The critical coupling of a confined well in three dimensions

A particle in three dimensions is kept in r < 1, with ψ = 0 at r = 1. It has H = p² − λv, with ħ = 1 and v = 1/r − 1. Enclose the coupling λ₁ above which it has a negative level.

Bounds are rounded outwards (lower ones down, upper ones up), and β is rounded up. Gaps and percentages come from the rounded numbers as printed.

The lowest state f is radial. Here ∇²f = f″ + 2f′/r, with weight r². The wall sets f(1) = 0. Let G invert f ↦ −∇²f; here Grⁿ = (1 − rⁿ⁺²)/((n + 2)(n + 3)). Then 1/λ₁ is the top eigenvalue of the positive Birman–Schwinger operator K = Gv. The trace of K is (Gv)(0) = 1/2 − 1/6 = 1/3, so λ₁ ≥ 3.

For f > 0 and g = Kf, −∇²g = vf, so Barta's inequality and the Rayleigh quotient of g give inf f/g ≤ λ₁ ≤ ∫vfg/∫vg². Integrals use ∫rⁿ = 1/(n + 3) with the weight.

With f = 1, vf = 1/r − 1 and g = (1/6)h, where h = 2 − 3r + r².
  (2 − r)(1 − r)(f/g − 3) = 9r − 3r² = r(9 − 3r) ≥ 0
  ∫vfh = 1 − 5/3 + 1 − 1/5 = 2/15
  ∫vh² = 2 − 16/3 + 25/4 − 19/5 + 7/6 − 1/7 = 59/420
So λ₁ ≥ 3 and λ₁ ≤ 6·(2/15)/(59/420) = 336/59 < 5.695.

With f = 2 − 3r + r², vf = 2/r − 5 + 4r − r² and g = (1/60)h, where h = 27 − 60r + 50r² − 20r³ + 3r⁴.
  (3 − r)(9 − 8r + 3r²)(f/g − 40/9) = 260r/3 − 680r²/9 + 40r³/3 = r(1 − r)(560/9 − 40r/3) + 220r/9 ≥ 0
  ∫vfh = 27 − 85 + 127 − 557/5 + 61 − 145/7 + 4 − 1/3 = 163/105
  ∫vh² = 729/2 − 1323 + 2385 − 2676 + 6071/3 − 7422/7 + 765/2 − 820/9 + 129/10 − 9/11 = 120247/6930
So λ₁ ≥ 40/9 > 4.444 and λ₁ ≤ 60·(163/105)/(120247/6930) < 5.368.

By the trace, K's other eigenvalues are at most 1/3 − 120247/645480 ≤ 0.15 = β. This f has ∫vf² = 2 − 16/3 + 25/4 − 19/5 + 7/6 − 1/7 = 59/420, and Temple's inequality for K gives λ₁ ≥ (∫vfg − β∫vf²)/(∫vg² − β∫vfg) = (163/6300 − 0.15·(59/420))/(120247/24948000 − 0.15·(163/6300)) = 23958/4685 > 5.113.

So 5.113 ≤ λ₁ ≤ 5.368, a gap of 4.8% of λ₁ itself. Numerically (uncertified) λ₁ ≈ 5.3456. On the same scale the lower bounds 3.000, 3.000, 4.444 and 5.113 miss it by 44%, 44%, 17% and 4.4%, and the upper bounds 5.695 and 5.368 by 6.5% and 0.42%.